Temple and Schur bounds for Fe₄ as a triangle with a dangling site

Sites 1, 2, 4 are Fe²⁺ (s = 2); site 3 is Fe³⁺ (s = 5/2). H = Σ J Sᵢ·Sⱼ over 4 bonds (model values, cm⁻¹):
J = 20 on 3–4
J = 10 on 1–3, 2–3
J = 4 on 1–2
Bound E(S), the lowest energy of total spin S, and find the ground state's spin.

Bounds are rounded outwards (lower ones down, upper ones up), and the squared elements w and the terms of Schur's sum are rounded up. Errors and differences come from the printed numbers.

With S(…) summing spins, H is H₀ = 4 S₁·S₂ + 10 S(1,2,4)·S₃ plus V = 10 S₃·S₄. If S(1,2) and S(1,2,4) have spins a and b, H₀ has Kambe's levels ε = 2 a(a+1) − 5 b(b+1) + 5 S(S+1) − 67.75. Also 10 S₃·S₄ ≥ −10×2×(5/2 + 1) = −70.

By Weyl, a sector's nth level is at least its nth ε − 70; ρ is this bound for n = 2. Its first Kambe state has ⟨H⟩ = η ≥ E, where each bond of V adds J × projection factors × the dot product of the groups it joins. V's squared elements w to other states follow from 6j symbols, and only nonzero ones are listed. Temple gives E ≥ η − Σw/(ρ − η) if η < ρ. The Schur complement gives E ≥ L if L < ρ and Σ w/(ε − 70 − L) ≤ η − L.

S = 7/2, 18 multiplets: (a, b) = (4, 6) at ε = −159, (3, 5) at −115, (4, 5) at −99, (2, 4) at −77, …
  η = −159 + 10×(1/3)×(−35/2) = −652/3, between −217.334 and −217.333, and ρ = −185.
  To (4, 5) at −99: w = 10²×455/198 < 229.8
  Temple: E ≥ −217.334 − 229.8/32.333 ≥ −224.45.
  Schur: L = −221.7 works, as 229.8/52.7 ≤ 4.361 ≤ 4.366.

S = 5/2, 18 multiplets: (a, b) = (3, 5) at ε = −150, (4, 5) at −134, (2, 4) at −112, (3, 4) at −100, …
  η = −150 + 10×(2/5)×(−15) = −210, and ρ = −204.
  To (3, 4) at −100: w = 10²×11/6 < 183.4
  Temple: E ≥ −210 − 183.4/6 ≥ −240.57, worse than Weyl's −220.
  Schur: L = −214.16 works, as 183.4/44.16 ≤ 4.154 ≤ 4.16.

Diagonalization certifies −220.0169 ≤ E(7/2) ≤ −220.0168. Errors from that upper end, relative to η − E ≈ −217.333 + 220.0168 = 2.6838, with Schur and Ritz keeping the lowest Kambe states exactly:
  Weyl: ≥ −229 (335%)
  Temple: ≥ −224.45 (165%)
  1 to 2 states: ≥ −221.7 (63%), ≤ −217.333 (100%)
  3 to 5 states: ≥ −220.097 (3.0%), ≤ −219.88 (5.1%)
  9 states: ≥ −220.0195 (0.10%), ≤ −220.0116 (0.19%)
  16 states: ≥ −220.0170 (<0.01%), ≤ −220.0167 (<0.01%)
Second-order perturbation theory, −217.333 − 229.8/60 ≈ −221.16, is too low by 43% of η − E.

For other spins Weyl gives E(3/2) ≥ −207 from (2, 4), E(1/2) ≥ −190 from (1, 3), E(9/2) ≥ −184 from (4, 6), and no less for the rest. So S = 7/2 is lowest, by between −214.16 + 220.0168 = 5.8568 and −210 + 220.0169 = 10.0169 cm⁻¹.